Closed-walk bounds for the Kitaev model on the hyperhoneycomb lattice, K = (2, 3)

Spins 1/2, with their three Pauli matrices Γ, sit on the infinite hyperhoneycomb lattice (the three-coordinated net (10,3)-b). Its 3D cell has four sites (A1 to A4), and A2(0,1,0) is A2 shifted by (0,1,0) cells. Each cell's six bonds form two symmetry classes:
class 1, K₁ = 2: A1–A4, A2–A3 (making dimers)
class 2, K₂ = 3: A1–A2, A1–A2(0,1,0), A3–A4(0,0,−1), A3–A4(1,0,−1) (making chains)
A site uses a different Γ for each of its bonds in H = Σ K ΓᵢΓⱼ. Bound the ground-state energy per site, e, without assuming a flux sector.

Bounds are rounded outwards (lower ones down, upper ones up). Gaps come from the printed bounds.

Kitaev's mapping turns H into free Majorana fermions with conserved bond signs uᵢⱼ = −uⱼᵢ = ±1. For the best signs, e = −⟨|ε|⟩/2, averaged over the eigenvalues ε of Mᵢⱼ = iKuᵢⱼ. Row sums show |ε| ≤ 8. The moments μₙ = ⟨εⁿ⟩ count closed walks, and odd loops cancel against their reverses. Let w₁, w₂, w₃, w₄, w₅ be the mean product of iu around these loops, from −1 (π flux) to 1:
w₁: A1–A2–A3–A4(1,0,−1)–A3(1,0,0)–A2(1,0,0)–A1(1,0,0)–A4(1,0,0)–A3(0,0,1)–A4, four decagons a cell
w₂: A1–A2–A3–A4(1,0,−1)–A3(1,0,0)–A2(1,0,0)–A1(1,0,0)–A2(1,1,0)–A3(1,1,0)–A4(1,1,−1)–A3(0,1,0)–A2(0,1,0), two dodecagons a cell
w₃: A1–A2–A3–A4(1,0,−1)–A3(1,0,0)–A4(2,0,−1)–A3(2,0,0)–A2(2,0,0)–A1(2,0,0)–A4(2,0,0)–A3(1,0,1)–A4(1,0,0)–A3(0,0,1)–A4, four 14-site loops a cell
w₄: A1–A2–A3–A4(1,0,−1)–A3(1,0,0)–A2(1,0,0)–A1(1,0,0)–A2(1,1,0)–A1(1,1,0)–A4(1,1,0)–A3(0,1,1)–A4(0,1,0)–A1(0,1,0)–A2(0,1,0), four 14-site loops a cell
w₅: A1–A2–A3–A4(1,0,−1)–A1(1,0,−1)–A2(1,1,−1)–A1(1,1,−1)–A4(1,1,−1)–A3(1,1,0)–A2(1,1,0)–A1(1,0,0)–A4(1,0,0)–A3(0,0,1)–A4, four 14-site loops a cell
With ΣK² = 22 at A1,
  μ₂ = 22
  μ₄ = 790
  μ₆ = 32788
  μ₈ = 1462918
  μ₁₀ = 68210332 + 233280w₁
  μ₁₂ = 3276817948 + 41990400w₁ + 1259712w₂
  μ₁₄ = 160872561256 + 4727419200w₁ + 258660864w₂ + 26453952w₃ + 26453952w₄ + 11757312w₅

Cauchy–Schwarz gives e ≥ −√μ₂/2 ≥ −2.3453. An even polynomial that touches t = |ε| from above at 3 and 7 uses more:
  53361 + 9223t² − 137t⁴ + t⁶ − 42000t = (t − 3)²(t − 7)²(121 + 20t + t²) ≥ 0.
Averaging gives 42000⟨|ε|⟩ ≤ 180825 for any flux. So e ≥ −2411/1120 > −2.1527.

For a trial sector, take u = 1 along each bond as listed, but −1 on A1–A2(0,1,0) and A3–A4(1,0,−1), repeated in every cell. Then w₁ = 1, w₂ = 1, w₃ = 1, w₄ = 1 and w₅ = 1, and this sector has μ₄ = 790 and μ₆ = 32788. Hölder's inequality gives e ≤ −√(μ₂³/μ₄)/2 ≤ −1.8356, and polynomials under |ε| of degree 8, 12, 16, 20 and 32 give −1.9864, −2.0336, −2.0552, −2.0667 and −2.0806. An uncertified band sum is −2.0885.

Any even polynomial above |ε| on [0, 8] bounds e from below once every loop is given its worst flux. A linear program picks one of each degree, and Sturm's theorem checks it. The last two columns describe the uncertified optimum, and like the gap they use the loop relations.
degree | loop types | e ≥ | with loop relations | relative gap to −2.0806 | touches at t | w₁, w₂, w₃, w₄
2 | 0 | −2.3453 | −2.3453 | 13% | 4.7 | –
4 | 0 | −2.2258 | −2.2258 | 7.0% | 3.8, 8.0 | –
6 | 0 | −2.1473 | −2.1473 | 3.2% | 2.7, 6.6 | –
8 | 0 | −2.1289 | −2.1289 | 2.3% | 2.4, 6.1, 8.0 | –
10 | 1 | −2.1142 | −2.1142 | 1.6% | 2.0, 5.3, 7.1 | 1
12 | 2 | −2.1083 | −2.1069 | 1.3% | 1.8, 4.7, 6.7, 8.0 | 1, 1
14 | 5 | −2.1033 | −2.1013 | 0.99% | 1.6, 4.2, 6.3, 7.5 | 1, 1, 1, 1
16 | 7 | −2.1017 | −2.0984 | 0.86% | 1.4, 3.8, 6.0, 7.1, 8.0 | 1, 1, 1, 1
18 | 18 | −2.1004 | −2.0959 | 0.74% | 1.3, 3.5, 5.4, 6.7, 7.7 | 1, 1, 1, 1
20 | 35 | −2.1003 | −2.0945 | 0.67% | 1.2, 3.2, 5.0, 6.5, 7.4, 8.0 | 1, 1, 1, 1
Two loops of type 1 merge into one of type 2, whose sign is their product. That relation requires 2w₁ − w₂ ≤ 1. Without the relations, the optimum at degree 12 has w₁ = 1 and w₂ = −1, which makes the left side 3.

The best lower bound is the table's entry for degree 20 with loop relations, from a separate polynomial that isn't printed. So −2.0945 ≤ e ≤ −2.0806. The 0.0139 between the bounds is too wide for this energy argument to fix the sign of w₁, w₂ or w₃. Only w₁, w₂ and w₃ were tested in this way.